Seven quantum particles joined as a network of 15 bonds: bounds from springs

Seven distinguishable particles of mass 1 move in the one-dimensional continuum at zero total momentum. They are bonded along 14, 15, 16, 17, 24, 25, 26, 27, 35, 36, 37, 47, 56, 57, 67, and H = Σpᵢ²/2mᵢ + Σ_bonds v(r), with ħ = 1. Bound the ground-state energy E for v = ln r and v = r³.

Bounds are rounded outwards (lower ones down, upper ones up), and the constants in their formulas in the safe direction. Percentages come from the printed numbers.

If the kinetic energy is at least Σap², with each p conjugate to its bond, then E is at least the sum of the lowest levels e(a) of ap² + v. The naive split divides each particle's 1/2m equally among its bonds. Any springs kr²/2 on the bonds give a split that wastes nothing: if their ground state has ⟨r²⟩ = (1/2)D on a bond, then a = kD²/2 and p = Σₗ⟨rₗ·r⟩pₗ/⟨r²⟩ (optimized Hall–Post). In the tables D, a and e are rounded down in turn, and sums count each bond of a row. For k = 1 the normal modes' z = ω² solve (z − 4)²(z − 6)(z − 7)(z² − 9z + 16) = 0, and are 2.44, 4, 4, 6, 6.56, 7, so Σω = ΣD ≈ 13.22.
bonds | naive a | D | a
14, 24 | 1/8 + 1/6 = 7/24 | 0.973644 | 0.473991
15, 16, 25, 26 | 1/8 + 1/10 = 9/40 | 0.878561 | 0.385934
17, 27 | 1/8 + 1/12 = 5/24 | 0.838734 | 0.351737
35, 36 | 1/6 + 1/10 = 4/15 | 0.927769 | 0.430377
37 | 1/6 + 1/12 = 1/4 | 0.910794 | 0.414772
47 | 1/6 + 1/12 = 1/4 | 0.910794 | 0.414772
56 | 1/10 + 1/10 = 1/5 | 0.816496 | 0.333332
57, 67 | 1/10 + 1/12 = 11/60 | 0.792858 | 0.314311

For v = ln r, scaling gives e(a) ≥ −0.529838 + (ln a)/2. The best springs obey k ∝ 1/D, solved by iteration (0.07 s) and rounded.
bond | naive e | e at k = 1 | tuned k | D | a | e
14 (×2) | −1.1460 | −0.9032 | 0.76 | 1.08576 | 0.44797 | −0.9314
15 (×4) | −1.2757 | −1.0059 | 0.88 | 0.93226 | 0.38240 | −1.0105
17 (×2) | −1.3142 | −1.0523 | 0.93 | 0.88672 | 0.36561 | −1.0330
35 (×2) | −1.1908 | −0.9514 | 0.82 | 1.00507 | 0.41416 | −0.9706
37 | −1.2230 | −0.9699 | 0.84 | 0.98265 | 0.40555 | −0.9811
47 | −1.2230 | −0.9699 | 0.82 | 1.00183 | 0.41150 | −0.9739
56 | −1.3346 | −1.0792 | 0.97 | 0.85125 | 0.35144 | −1.0527
57 (×2) | −1.3781 | −1.1086 | 1 | 0.82236 | 0.33813 | −1.0721
Summing over bonds gives E ≥ −18.9416 (naive), −15.0736 (k = 1) and −15.0639 (tuned k). Parabolas α + 5.9 kr²/2 that touch v lie above it, so envelope theory gives Σα + (1/2)Σω ≤ −19.8093 + 6.1735 × √5.9, and E ≤ −4.8139. A Gaussian with variances sD has ⟨H⟩ ≤ 1.5434/s + 7.5 ln s − 9.9848, so E ≤ −14.3416 at s = 0.206. Write it as exp(−ρ²/4s). Any function of this hyperradius ρ sees at most −1.0290∇² + 15 ln ρ − 22.104 in 6 dimensions, the operator that reproduces those terms, so E ≤ −14.5343.
Thus −15.0639 ≤ E ≤ −14.5343. Relative to ⟨T⟩ = 7.5, the three splits fall short by 59%, 7.2% and 7.1%, and the envelope misses by 130%. Tuning the springs closes 2% of the gap left at k = 1.

For v = r³, scaling gives e(a) ≥ 1.02294 a^(3/5). The best springs obey k ∝ √D, solved by iteration (0.06 s) and rounded.
bond | naive e | e at k = 1 | tuned k | D | a | e
14 (×2) | 0.4884 | 0.653600 | 1 | 0.982130 | 0.482289 | 0.660441
15 (×4) | 0.4179 | 0.577773 | 0.96 | 0.898659 | 0.387642 | 0.579306
17 (×2) | 0.3991 | 0.546488 | 0.94 | 0.859958 | 0.347578 | 0.542602
35 (×2) | 0.4628 | 0.616821 | 0.98 | 0.943296 | 0.436005 | 0.621648
37 | 0.4452 | 0.603303 | 0.97 | 0.928261 | 0.417909 | 0.606037
47 | 0.4452 | 0.603303 | 0.97 | 0.924498 | 0.414527 | 0.603089
56 | 0.3894 | 0.529147 | 0.93 | 0.839921 | 0.328042 | 0.524092
57 (×2) | 0.3696 | 0.510817 | 0.91 | 0.818450 | 0.304786 | 0.501472
Summing over bonds gives E ≥ 6.3912 (naive), 8.702297 (k = 1) and 8.702768 (tuned k). Parabolas α + 1.81 kr²/2 that touch v lie below it, so envelope theory gives Σα + (1/2)Σω ≥ −1.4517 + 6.4742 × √1.81, and E ≥ 7.2584. A Gaussian with variances sD has ⟨H⟩ ≤ 1.6186/s + 20.451 s^(3/2), so E ≤ 8.7510 at s = 0.308. Functions of its hyperradius see at most −1.0791∇² + 1.2433 ρ³ in 6 dimensions, so E ≤ 8.7331.
Thus 8.702768 ≤ E ≤ 8.7331. Relative to the best upper bound, the three splits fall short by 27%, 0.35% and 0.35%, and the envelope misses by 17%. Tuning the springs closes 2% of the gap left at k = 1.